Bounds from concavity in the attractive Hubbard model on a chain with four-rings and five sites per cell at n = 1

Spin-½ electrons move on an infinite one-dimensional lattice with sites A, B, C, D and E in each cell. Each cell's bonds, with the far end's cell offset in brackets, are of four types:
  α: A–B
  β: B–C, B–D
  γ: C–E, D–E
  δ: B–E(1)
Coordination numbers are 1 for A, 4 for B, 2 for C and D, and 3 for E.

  H = −Σ_bonds t T_ij + Σ_sites (U/2) q_i²,

with T_ij = Σ_σ (c†_iσ c_jσ + h.c.) and q_i = n_i − 1. Here t = 1 and U = −4. There is n = 1 electron per site, and e is the ground-state energy per site. What do energy bounds at other values of U prove about w = ⟨∂H/∂U⟩ per site, in any ground state at U = −4?

Bounds on e and w are rounded outwards (lower ones down, upper ones up). Gaps come from the printed numbers.

Here w = 0.1⟨q_i² on A⟩ + 0.1⟨q_i² on B⟩ + 0.2⟨q_i² on C and D⟩ + 0.1⟨q_i² on E⟩, averaged over equivalent terms. The ground state at U = −4 is a trial state at any other U, so e(U) ≤ e(−4) + (U + 4)w. A lower bound at a larger U therefore limits w from below, and one at a smaller U from above.

Lower bounds come from Anderson's argument. In a symmetry-averaged state equivalent terms have equal means, so one cell of H has the same mean as any cluster operator h with the same total coefficient for each type of term. That mean is at least the lowest level of h over all particle numbers, or the sum of these if several clusters share h. The equivalent sites are C ~ D. The coefficients are optimized on the sites A0 B0 C0 E0 (I) and B0 C1 D1 E1 (II), and then on A0 B0 A1 B1 C1 D1 E1 E2, there with T_ij and S_i·S_j allowed on further pairs (S_i the spin at i), in 7 s a point. Sites are named by position, so B1 is site B of cell 1. Upper bounds are from matrix-product states of bond dimension up to 56. The gap between the two is given relative to the energy that the upper bound gains over uncorrelated sites, filled at random so as to minimize just the on-site terms.

At U = −4, with sites numbered from 1 as listed, the coefficients on four sites round to
  h on I = −T_12 − 2 T_23 − 0.77 T_34 − 2 q_1² − 1.64 q_2² − 4 q_3² + 0.21 q_4².
  h on II = −1.23(T_24 + T_34)/2 − T_14 − 0.36 q_1² − 2.21 q_4².
With 0, 1, 2, … electrons the lowest levels are about −7.43, −7.91, −9.94, −10.161, −10.163, −10.161, −9.94, −7.91, −7.43 on I; −2.57, −3.06, −4.224, −4.224, −4.224, −4.224, −4.224, −3.06, −2.57 on II. The proved minima give e ≥ [−10.1630 − 4.2242]/5 ≥ −2.8775. A separate certificate, not shown, has less rounded coefficients, and its own minima over all particle numbers give −2.8774.

At U = −8, the coefficients on four sites round to
  h on I = −T_12 − 2 T_23 − 0.93 T_34 − 4 q_1² − 2.89 q_2² − 8 q_3² + 0.14 q_4².
  h on II = −1.07(T_24 + T_34)/2 − T_14 − 1.11 q_1² − 4.14 q_4².
The levels are about −14.75, −15.02, −16.37, −16.515, −16.517, −16.515, −16.37, −15.02, −14.75 on I; −5.25, −5.41, −6.203, −6.203, −6.203, −6.203, −6.203, −5.41, −5.25 on II. The proved minima give e ≥ [−16.5166 − 6.2034]/5 = −4.5440.

The table's other lower bounds, including all those on 8 sites, come from separate certificates that are not shown. Unless stated otherwise, what follows uses the better lower bound in each row.
U | lower bound, 4 sites | lower bound, 8 sites | upper bound | uncorrelated sites | gap
−16 | −8.2881 | −8.1886 | – | – | –
−12 | −6.3794 | −6.2473 | – | – | –
−8 | −4.5440 | −4.3556 | −4.3492 | −4.0000 | 1.8%
−6 | −3.6803 | −3.4505 | – | – | –
−4 | −2.8774 | −2.6007 | −2.5855 | −2.0000 | 2.6%
−3 | −2.5063 | −2.2073 | – | – | –
−2 | −2.1607 | −1.8411 | −1.8236 | −1.0000 | 2.1%
−1 | −1.8491 | −1.5066 | – | – | –
0 | −1.5797 | −1.2082 | – | – | –

The chords from U = −4 are:
  to −16: w ≤ (−2.5855 + 8.1886)/12 ≤ 0.467
  to −12: w ≤ (−2.5855 + 6.2473)/8 ≤ 0.458
  to −8: w ≤ (−2.5855 + 4.3556)/4 ≤ 0.443
  to −6: w ≤ (−2.5855 + 3.4505)/2 ≤ 0.433
  to −3: w ≥ (−2.2073 + 2.5855) ≥ 0.378
  to −2: w ≥ (−1.8411 + 2.5855)/2 ≥ 0.372
  to −1: w ≥ (−1.5066 + 2.5855)/3 ≥ 0.359
  to 0: w ≥ (−1.2082 + 2.5855)/4 ≥ 0.344
So 0.378 ≤ w ≤ 0.433, from U = −3 and −6. The trial state has 0.408 (uncertified). With four sites the range is 0.251 to 0.475.

At U = −8 the best chords go to −6 and −12: w ≥ (−3.4505 + 4.3492)/2 ≥ 0.449 and w ≤ (−4.3492 + 6.2473)/4 ≤ 0.475, against 0.463 in the trial state.
At U = −2 the best chords go to −1 and −3: w ≥ (−1.5066 + 1.8236) ≥ 0.317 and w ≤ (−1.8236 + 2.2073) ≤ 0.384, against 0.350 in the trial state.
Thus w falls by at least 0.065 from U = −8 to −2. Concavity also fills in the table: e(−3.5) is at least the average of −2.6007 and −2.2073, so at least −2.4040, and at most −2.5855 + 0.5 × (0.433) ≤ −2.3690.